A Delsarte–Yudin test of 2 mutually unbiased bases in dimension 5 as a ground state of exp(−4r²) on ℂP⁴

N = 10 pure states of a system with 5 levels act as classical particles. Unit vectors x and y have the distance r = √(1 − |⟨x,y⟩|²). The energy E sums exp(−4r²) over all 45 pairs, and E₀ is its minimum. The candidate is 2 of the 6 mutually unbiased bases that are known to exist here.

Bounds are rounded outwards (lower ones down, upper ones up). Unlike other decimals, differences from a bound (also as percentages) use its printed value.

A vector is orthogonal to the 4 others of its basis, and has squared overlap 1/5 with the 5 in other bases.

With t = |⟨x,y⟩|², a pair has f(t) = exp(4t − 4). The zonal polynomials of ℂP⁴ are P₁ = (5t − 1)/4, P₂ = (21t² − 12t + 1)/10, P₃ = (84t³ − 84t² + 21t − 1)/20, … Decimals are calculated from unrounded values, and then rounded.
t | partners n | f | P₁ | P₂ | P₃
0 | 4 | 0.0183156 | −1/4 | 1/10 | −1/20
1/5 | 5 | 0.0407622 | 0 | −7/125 | 16/625
So E/N = ½ Σ n f = 0.138537. The candidate's structure factors S_k = 1 + Σ n P_k are S₁ = 0, S₂ = 28/25, S₃ = 116/125, so it's a 1-design. Any configuration's S_k are sums of squares, and for h = Σ c_k P_k,
2E/N = 10c₀ − h(1) + Σ n (f − h) + Σ_(k≥1) c_k S_k.
A bound needs h ≤ f and c₁, c₂, … ≥ 0.

Interpolating f at its own 0, 1/5, 1/5 gives Newton coefficients 0.0183156, 0.112233, 0.25408, and h = 0.0475377 + 0.165284 P₁ + 0.12099 P₂. It proves E₀/N ≥ 0.07078, and misses the candidate by (c₂S₂)/2 ≈ 0.0678.

With S₁ = 0 the 9 partners have the mean t = 1/9, so Jensen's inequality suggests a tangent there. At t = 1/9, f = 0.0285655 and f′ = 0.114262, so the tangent is h = 0.0387221 + 0.0914096 P₁. The slack f − h = (t − 1/9)² f⁽²⁾(ξ)/2 is nonnegative, like every derivative of f. Hence E₀/N ≥ (10c₀ − h(1))/2 ≈ (10 × 0.0387221 − 0.130132)/2, and
0.12854 ≤ E₀/N ≤ 0.13854.

These bounds differ by 0.01000, which is 10% of the 0.100 saved over random positions. Of the slack, 49.0% comes from t = 0 and 51.0% from t = 1/5. The candidate is not a ground state: numerical descent reaches a verified E/N ≤ 0.12855, which is below the candidate's E/N by 0.00999, or over 99% of the gap. So 0.12854 ≤ E₀/N ≤ 0.12855.